The order of the levels of a string-breaking potential for bottom–charm mesons

In the continuum in three dimensions, H = −0.4∇² + V(r), in GeV and GeV⁻¹, for a reduced mass of 1.25, with V(r) = −0.5/r + (1 − e^(−0.2r)). A level's label starts with its number of radial nodes plus one. In what order do the lowest levels come, and how short a proof does each step have?

Bounds are rounded outwards (lower ones down, upper ones up), and each staircase's heights away from the curve that it bounds, sometimes with an extra margin. Gaps between levels come from the printed numbers.

At a fixed energy ε, w = √r times the radial function obeys w″ = Qw in the variable ln r, with Q = (ℓ + ½)² + 2.5r²(V − ε). By Sturm's theorem its zeros count the sector's levels below ε, and raising Q can only remove zeros. So a staircase above Q can prove that one level is below ε, and a staircase below Q that the next is above. The table lists consecutive levels from a validated integration, with the running number of states, not counting spin. It then gives the gap to the next level, between the middles of their intervals and relative to the lower one's binding energy below V(∞) = 1, a separating ε, and the fewest steps found for the two staircases, with at most 60 each and round radii.

level | E between | states | gap | ε | steps
1s | 0.1387 and 0.1388 | 1 | 41% | 0.39 | 5 + 3
1p | 0.4944 and 0.4945 | 4 | 16% | 0.52 | 18 + 14
2s | 0.5738 and 0.5739 | 5 | 25% | 0.65 | 12 + 7
1d | 0.6790 and 0.6791 | 10 | 18% | 0.7 | 15 + 13
2p | 0.7357 and 0.7358 | 13 | 18% | 0.76 | 23 + 38
3s | 0.7830 and 0.7831 | 14 | 10% | 0.801 | 52 + 45
1f | 0.8047 and 0.8048 | 21 | 18% | 0.82 | 14 + 16
2d | 0.8401 and 0.8402 | 26 | 20% | 0.86 | 19 + 38
3p | 0.8725 and 0.8726 | 29 | – | – | –

Two of these pairs of staircases are written out below. On a step of height ±k², let a be k times its length in ln r. Then y = w′/w becomes k(y + k tanh a)/(k + y tanh a) for +k², and k(y − k tan a)/(k + y tan a) for −k². A finite first step starts w at y = k, and the last step adds a zero if it's entered with y < −k. A wall is an infinitely high step, which starts w at zero or ends the count. Each row gives the radius where a step ends, its height (proved in interval arithmetic), a, the new y and the zeros so far. The proof itself uses unrounded a and y.

For 2s < 0.65, Q = 0.125(2 − 10r + 7r² − 20r²e^(−0.2r)), and a staircase above Q must give at least two zeros:
r | height | a | y | zeros
0.2 | 0.26 | – | 0.5099 | 0
0.37 | −0.06 | 0.1507 | 0.3592 | 0
0.55 | −0.41 | 0.2538 | 0.1685 | 0
0.75 | −0.85 | 0.2859 | −0.09729 | 0
0.97 | −1.4 | 0.3044 | −0.4814 | 0
1.25 | −2.07 | 0.3649 | −1.182 | 0
2.7 | −2.98 | 1.329 | 4.600 | 1
4.9 | −7.36 | 1.617 | −1.773 | 1
5.8 | −3.92 | 0.3339 | −3.569 | 1
7 | 4.17 | 0.3840 | −7.834 | 1
10 | 41.42 | 2.296 | 7.922 | 2
∞ | wall | – | – | 2

For 1d > 0.65, Q = 0.125(50 − 10r + 7r² − 20r²e^(−0.2r)), and a staircase below Q must give no zeros:
r | height | a | y | zeros
1.6 | 1.84 | – | 1.356 | 0
2.2 | −0.06 | 0.07800 | 0.9333 | 0
2.75 | −1.48 | 0.2715 | 0.4901 | 0
5.3 | −2.76 | 1.090 | −1.721 | 0
6.5 | −0.13 | 0.07359 | −2.697 | 0
8.5 | 6.3 | 0.6733 | −3.316 | 0
∞ | 25.84 | – | k ≈ 5.083 | 0

For 1d < 0.7, Q = 0.25(25 − 5r + 3r² − 10r²e^(−0.2r)), and a staircase above Q must give at least one zero:
r | height | a | y | zeros
1.3 | 6.26 | – | 2.502 | 0
1.8 | 2.64 | 0.5287 | 1.884 | 0
2.2 | 0.78 | 0.1772 | 1.484 | 0
2.55 | −0.66 | 0.1199 | 1.136 | 0
2.9 | −1.82 | 0.1735 | 0.7837 | 0
3.3 | −2.83 | 0.2174 | 0.3737 | 0
3.7 | −3.77 | 0.2221 | −0.06218 | 0
4.9 | −4.39 | 0.5886 | −1.490 | 0
5.4 | −3.38 | 0.1786 | −2.135 | 0
5.9 | −1.75 | 0.1171 | −2.827 | 0
6.5 | 1.03 | 0.09829 | −3.751 | 0
7.3 | 6.16 | 0.2881 | −5.303 | 0
8.4 | 15.8 | 0.5579 | −10.14 | 0
11.5 | 57.92 | 2.391 | 8.562 | 1
∞ | wall | – | – | 1

For 2p > 0.7, Q = 0.25(9 − 5r + 3r² − 10r²e^(−0.2r)), and a staircase below Q must give at most one zero:
r | height | a | y | zeros
0.61 | 0.94 | – | 0.9695 | 0
0.92 | −0.03 | 0.07117 | 0.6842 | 0
1.2 | −1.01 | 0.2670 | 0.3450 | 0
1.45 | −1.92 | 0.2622 | −0.02524 | 0
1.75 | −3.04 | 0.3279 | −0.6214 | 0
2.05 | −4.14 | 0.3219 | −1.447 | 0
2.5 | −5.67 | 0.4725 | −3.866 | 0
5.6 | −8.82 | 2.395 | −0.5075 | 1
6.4 | −6.82 | 0.3487 | −1.568 | 1
7.3 | −3.51 | 0.2465 | −2.583 | 1
8.4 | 2.15 | 0.2058 | −3.558 | 1
10.5 | 11.79 | 0.7662 | −4.047 | 1
∞ | 38.06 | – | k ≈ 6.169 | 1